Handy–Bessis bounds for the asymmetric double well x⁴ − 0.25x³ − x²

A particle on the whole line has H = ½p² + V, with V = x⁴ − 0.25x³ − x² and ħ = m = 1. V has a local minimum of −0.359 at x ≈ 0.807; a local minimum of −0.177 at x ≈ −0.620; a local maximum of 0 at x = 0. Bound the lowest level, E₀.

Bounds, including derived ones, are rounded outwards (lower ones down, upper ones up). Widths come from the printed numbers.

The lowest state has no node, so μₜ = ∫xᵗψ dx are the moments of a positive measure. For a test function h, (H − E)h = R with
  R = −0.5h″ + (x⁴ − 0.25x³ − x² − E)h.
At E = E₀, ∫Rψ dx = 0. Taking h = xᵗ gives
  μₜ₊₄ − 0.25μₜ₊₃ − μₜ₊₂ − Eμₜ − 0.5t(t − 1)μₜ₋₂ = 0
With μ₀ = 1, in terms of E, μ₁, μ₂ and μ₃,
  μ₄ = E + μ₂ + 0.25μ₃
  μ₅ = (4E + 16Eμ₁ + 4μ₂ + 17μ₃)/16
  μ₆ = (64 + 68E + 16Eμ₁ + 68μ₂ + 64Eμ₂ + 33μ₃)/64
  μ₇ = (64 + 132E + 768μ₁ + 272Eμ₁ + 132μ₂ + 64Eμ₂ + 305μ₃ + 256Eμ₃)/256

Their Hankel matrix must be positive. For instance,
  μ₂μ₄ − μ₃² = Eμ₂ + μ₂² + 0.25μ₂μ₃ − μ₃² ≥ 0
  μ₄μ₆ − μ₅² = (16E + 16E² − 4E²μ₁ + 16μ₂ + 32Eμ₂ + 16E²μ₂ + 4μ₃ + 4Eμ₃ − 16E²μ₁² − 4Eμ₁μ₂ − 33Eμ₁μ₃ + 16μ₂² + 16Eμ₂² + 4μ₂μ₃ + 4Eμ₂μ₃ − 16μ₃²)/16 ≥ 0
Where that fails, some h has R > 0, which the integral above forbids at E₀. At E = 0,
  h = x⁴ − x³ − 8x² + 4x + 19.4
  h″ = 12x² − 6x − 16
  R = x⁸ − 1.25x⁷ − 8.75x⁶ + 7x⁵ + 26.4x⁴ − 8.85x³ − 25.4x² + 3x + 8
R is positive, with minimum 0.22 at x ≈ 0.853. As h > 0 too, the local energy E + R/h exceeds E, and E₀ > 0 (Barta).
At E = 0.7,
  h = x⁶ − 20x⁴ + 123x² − 180
  h″ = 30x⁴ − 240x² + 246
  R = x¹⁰ − 0.25x⁹ − 21x⁸ + 5x⁷ + 142.3x⁶ − 30.75x⁵ − 304x⁴ + 45x³ + 213.9x² + 3
R is positive, with minimum 3.0 at x = 0. Here h changes sign at x ≈ ±1.45. Kept only where h < 0, so that hR < 0, the test function is a trial state of energy below E, so E₀ < 0.7.
The table has the best bounds found as more moments are used, each with an exactly checked h. Diagonalization guides the search for E. The interval's width is relative to the first excitation energy, E₁ − E₀ ≈ 1.27.

moments up to | matrix size | E₀ | width | seconds
x⁴ | 3 | ≥ −0.37 | — | 0.02
x⁶ | 4 | ≥ −0.37 | — | 0.02
x⁸ | 5 | ≥ 0.04 | — | 0.02
x¹⁰ | 6 | [0.12, 0.58] | 0.36 | 0.03
x¹² | 7 | [0.13, 0.42] | 0.23 | 0.04
x¹⁴ | 8 | [0.303, 0.42] | 0.092 | 0.05
x¹⁶ | 9 | [0.305, 0.329] | 0.019 | 0.06
x²⁰ | 11 | [0.3178, 0.326] | 0.0065 | 0.09
x²⁴ | 13 | [0.31996, 0.32055] | 4.6×10⁻⁴ | 0.1
x²⁸ | 15 | [0.32000, 0.320160] | 1.3×10⁻⁴ | 0.2
x³² | 17 | [0.320102, 0.3201153] | 1.0×10⁻⁵ | 0.2
x⁴⁰ | 21 | [0.32011276, 0.32011304] | 2.2×10⁻⁷ | 0.4

Any positive factor may multiply both the measure and the test function, which changes the recursion. With moments up to x¹⁴, and factors scaled to the diagonalized state's size:

factor | E₀ | width
exp(−0.3x²) | [0.301, 0.334] | 0.026
exp(−0.6x²) | [0.303, 0.3238] | 0.016
exp(−1.6x²) | [0.314, 0.3216] | 0.0060

With the factor exp(−1.6x²),
  R = −0.5h″ + 3.2xh′ + (x⁴ − 0.25x³ − 6.12x² + 1.6 − E)h
  μₜ₊₄ − 0.25μₜ₊₃ − 6.12μₜ₊₂ + [1.6(2t + 1) − E]μₜ − 0.5t(t − 1)μₜ₋₂ = 0
At E = 0.29,
  h = x⁶ + x⁵ + 4x⁴ + 1.2x³ + 8.4x² + 0.9x + 6.45
  h′ = 6x⁵ + 5x⁴ + 16x³ + 3.6x² + 16.8x + 0.9
  h″ = 30x⁴ + 20x³ + 48x² + 7.2x + 16.8
  R = x¹⁰ + 0.75x⁹ − 2.37x⁸ − 5.92x⁷ + 4.13x⁶ + 8.766x⁵ − 3.743x⁴ − 4.0285x³ + 1.29x² + 0.459x + 0.0495
R is positive, with minimum 0.019 at x ≈ −0.122. Also h > 0, so E₀ > 0.29.
At E = 0.34,
  h = x⁸ − 0.3x⁷ − 4x⁶ − 3.3x⁵ − 13x⁴ − 5x³ − 29.3x² − 3.47x − 23
  h′ = 8x⁷ − 2.1x⁶ − 24x⁵ − 16.5x⁴ − 52x³ − 15x² − 58.6x − 3.47
  h″ = 56x⁶ − 12.6x⁵ − 120x⁴ − 66x³ − 156x² − 30x − 58.6
  R = x¹² − 0.55x¹¹ − 10.045x¹⁰ − 0.464x⁹ + 39.165x⁸ + 11.348x⁷ − 58.33x⁶ − 16.203x⁵ + 34.4035x⁴ + 5.6864x³ − 5.678x² − 0.4762x + 0.32
R is positive, with minimum 0.021 at x ≈ 0.301. Here h changes sign at x ≈ −2.27 and 2.88, so E₀ < 0.34.

moments up to | E₀ with this factor | width | seconds
x⁴ | ≥ −9.28 | — | 0.02
x⁶ | [−2.50, 1.70] | 3.3 | 0.03
x⁸ | [−0.02, 0.73] | 0.59 | 0.03
x¹⁰ | [0.299, 0.43] | 0.10 | 0.03
x¹² | [0.307, 0.337] | 0.024 | 0.04
x¹⁴ | [0.314, 0.3216] | 0.0060 | 0.05
x¹⁶ | [0.3192, 0.3207] | 0.0012 | 0.05
x²⁰ | [0.320082, 0.320158] | 6.0×10⁻⁵ | 0.09
x²⁴ | [0.3201107, 0.3201150] | 3.4×10⁻⁶ | 0.1
x²⁸ | [0.32011266, 0.32011291] | 2.0×10⁻⁷ | 0.2

Together, these bounds put E₀ in [0.32011276, 0.32011291].

Perturbation theory about the oscillator 0.72x², whose lowest state is exp(−0.6x²), multiplies that state by 1 + h₁ + h₂ + …, with
  h₁ = (125x + 141x² + 50x³ − 150x⁴)/720
  h₂ = (−780000x + 1161915x² − 265000x³ + 491274x⁴ − 213600x⁵ + 40800x⁶ − 60000x⁷ + 90000x⁸)/4147200
Its partial sums, of the terms as rounded, compare with the best bounds on E₀ as follows.

order | energy term | sum | (sum − nearer bound)/(E₁ − E₀)
0 and 1 | 97/240 ≈ 0.4042 | 0.4042 | 0.066
2 | ≈ −0.2802 | 0.1240 | −0.15
3 | ≈ 1.1759 | 1.2999 | 0.77
4 | ≈ −7.5580 | −6.2581 | −5.2
5 | ≈ 62.3529 | 56.0948 | 44

Let E* be the lowest level for V = x⁴ − 0.125x³ − x². With test functions exp(−1.6x²) h,
  R = −0.5h″ + 3.2xh′ + (x⁴ − 0.125x³ − 6.12x² + 1.6 − E)h
  μₜ₊₄ − 0.125μₜ₊₃ − 6.12μₜ₊₂ + [1.6(2t + 1) − E]μₜ − 0.5t(t − 1)μₜ₋₂ = 0
  μ₄ = −1.6 + E + 6.12μ₂ + 0.125μ₃
  μ₅ = (−320 + 200E − 7680μ₁ + 1600Eμ₁ + 1224μ₂ + 9817μ₃)/1600
  μ₆ = (−2821440 + 1963400E − 192000μ₁ + 40000Eμ₁ + 9456008μ₂ + 320000Eμ₂ + 490225μ₃)/320000
At E = 0.31,
  h = x⁶ + x⁵ + 7x⁴ + x³ + 14x² + 0.8x + 10.97
  h′ = 6x⁵ + 5x⁴ + 28x³ + 3x² + 28x + 0.8
  h″ = 30x⁴ + 20x³ + 84x² + 6x + 28
  R = x¹⁰ + 0.875x⁹ + 0.755x⁸ − 5.995x⁷ − 8.475x⁶ + 10.22x⁵ + 8.82x⁴ − 5.37725x³ − 1.4764x² + 0.592x + 0.1513
R is positive, with minimum 0.018 at x ≈ −0.251. Also h > 0, so E* > 0.31.
At E = 1,
  h = x⁴ − 5x² − 6
  h′ = 4x³ − 10x
  h″ = 12x² − 10
  R = x⁸ − 0.125x⁷ − 11.12x⁶ + 0.625x⁵ + 38x⁴ + 0.75x³ − 4.28x² + 1.4
R is positive, with minimum 1.3 at x ≈ −0.249. Here h changes sign at x ≈ ±2.45, so E* < 1.
Moments up to x²⁸ put E* in [0.33355546, 0.33355566], and E* − E₀ in [0.01344255, 0.01344290].